Two-sided bounds on the ionization energies of FCCl

FCCl lies in the yz plane, with z pointing from C to Cl and F on the +y side. It has F–C = 1.29 Å, C–Cl = 1.76 Å and ∠FCCl = 107°. Ĥ is the Coulomb Hamiltonian of 8 electrons (24 more are frozen) in 7 orbitals: 11a′² 3a″² 12a′² 13a′² of Hartree–Fock (RHF) in cc-pVDZ, and the span of their 3 most occupied MP2 natural virtuals. Its rounded integrals define a finite-basis problem, not the continuum one. Energies are in eV, with totals counted from E(RHF) = −596.713 Eh. The Fock levels are 11a′ −18.54 (42% on Cl), 3a″ −13.71 (92% on Cl), 12a′ −13.67 (84% on Cl), 13a′ −11.67 (57% on C), 4a″ 6.43, 14a′ 8.77 (57% on C) and 15a′ 18.01. Percentages are uncertified weights of orbitals on atoms and, below, of vectors in excitations i → a of the RHF determinant (only the largest are listed).

ψ is the lowest of 260 ¹A′ states (in Cs). Bound the vertical ionization energies I₁ ≤ I₂ ≤ …, counted within each symmetry, to ²A′ and ²A″ states of FCCl⁺ in the same orbitals, with trial spaces of up to n + 1 holes and n particles (1h, 2h1p, …) and sharp floors under higher levels. Bounds are rounded outwards. Widths are taken from the printed bounds; other table entries, intermediate steps and diagnostics use unrounded values.

As exceptions, the intervals for I + ε and comparisons between bounds come from the printed numbers. In the tables, the Ritz value θ₁ is an upper bound, and so is rounded up.

A converged Temple bound fixes ψ's energy at −1.2664. Counted from there, Ritz values θ_j are upper bounds on I_j. Let W be the Gram matrix of their residuals, with W₁₁ = σ₁². Let β_m be level m + 1, rounded down after an untimed diagonalization and proved by a Cholesky factorization, so that I_(m+1) ≥ β_m. If θ_m < β_m, the eigenvalues of the m×m matrix θ_j δ_jk − W_jk/√((β_m − θ_j)(β_m − θ_k)) are lower bounds on I₁ to I_m (Lehmann; Temple for m = 1).

²A′ has 404 states, beginning with 94% 13a′ hole, 92% 12a′ hole, 84% 11a′ hole and 68% 3a″ 13a′ → 4a″, and β₁ = 13.30, β₂ = 18.13 and β₃ = 20.47. The bare 13a′ hole has θ = 11.670 + 1.266, and 32% of its variance is from 2h1p terms; its largest part is 10% 11a′ 3a″ 13a′ → 4a″ 14a′. At 3h2p, θ₁ = 11.250, θ₂ = 13.394, W₁₁ = 4.416, W₂₂ = 5.212 and |W₁₂| = 0.4529. Temple gives I₁ ≥ 11.250 − 4.416/(13.30 − 11.250) ≈ 9.09. For m = 2 the diagonal is 11.250 − 4.416/6.880 = 10.61 and 13.394 − 5.212/4.736 = 12.29, and the coupling 0.4529/√(6.880×4.736) = 0.0793, so I₁ ≥ 10.60 and I₂ ≥ 12.29.
space | size | ms | θ₁ | σ₁ | I₁ ≥ (m = 1) | I₁ ≥ (m = 2) | I₁ ≥ (m = 3) | I₂ without β₁ | I₃ without β₂
1h | 3 | 1 | 12.94 | 7.78 | −154 | −1.84 | −51.62 | [4.87, 14.94] | [6.62, 19.82]
2h1p | 29 | 0.8 | 12.11 | 6.08 | −18.74 | 5.42 | −0.87 | [8.00, 14.15] | [9.40, 18.95]
3h2p | 127 | 1 | 11.26 | 2.10 | 9.09 | 10.60 | 10.74 | [12.61, 13.40] | [16.11, 18.24]
4h3p | 277 | 5 | 11.20 | 1.24 | 10.47 | 10.97 | 11.02 | [13.217, 13.312] | [17.72, 18.15]
5h4p | 375 | 9 | 11.1787 | 0.213 | 11.1573 | 11.1721 | 11.1737 | [13.2947, 13.3023] | [18.103, 18.132]
6h5p | 401 | 10 | 11.1783 | 0.105 | 11.1730 | 11.1766 | 11.1770 | [13.3012, 13.3017] | [18.1282, 18.1313]
At 2h1p, m = 2 is 4.6 times as tight as Temple.

²A″ has 380 states, beginning with 94% 3a″ hole, 52% 13a′² → 4a″, 63% 12a′ 13a′ → 4a″ and 50% 3a″ 13a′ → 14a′, and β₁ = 19.30, β₂ = 21.07 and β₃ = 21.60. The bare 3a″ hole has θ = 13.707 + 1.266, and 22% of its variance is from 2h1p terms; its largest part is 10% 11a′ 3a″ 12a′ → 14a′ 15a′. At 2h1p, Temple gives I₁ ≥ 14.328 − 5.774²/(19.30 − 14.328) ≈ 7.62.
space | size | ms | θ₁ | σ₁ | I₁ ≥ (m = 1) | I₁ ≥ (m = 2) | I₁ ≥ (m = 3)
1h | 1 | 0.8 | 14.98 | 7.15 | 3.15 | – | –
2h1p | 23 | 0.9 | 14.33 | 5.77 | 7.62 | −6.94 | –
3h2p | 117 | 1 | 13.54 | 2.00 | 12.83 | 3.83 | −232
4h3p | 263 | 5 | 13.476 | 0.867 | 13.346 | 13.376 | 13.381
5h4p | 357 | 8 | 13.4655 | 0.211 | 13.4577 | 13.4595 | 13.4599
6h5p | 379 | 9 | 13.4650 | 0.0495 | 13.4645 | 13.4646 | 13.4646
At 5h4p, m = 3 is 1.4 times as tight as Temple. At 3h2p, m = 3 is 350 times looser than Temple.

The best bounds, including those from β, compare with Koopmans' theorem (ε is the Fock level, as rounded) as follows, for the distinct tabulated levels enclosed to within 2 eV:
state | largest part | I | width/I | Koopmans' −ε | I + ε
1 ²A′ | 94% 13a′ hole | [11.1770, 11.1783] | 0.012% | 11.67 | [−0.4930, −0.4917]
2 ²A′ | 92% 12a′ hole | [13.3012, 13.3017] | 0.0038% | 13.67 | [−0.3688, −0.3683]
1 ²A″ | 94% 3a″ hole | [13.4646, 13.4650] | 0.0030% | 13.71 | [−0.2454, −0.2450]
3 ²A′ | 84% 11a′ hole | [18.13, 18.1313] | 0.0072% | 18.54 | [−0.4100, −0.4087]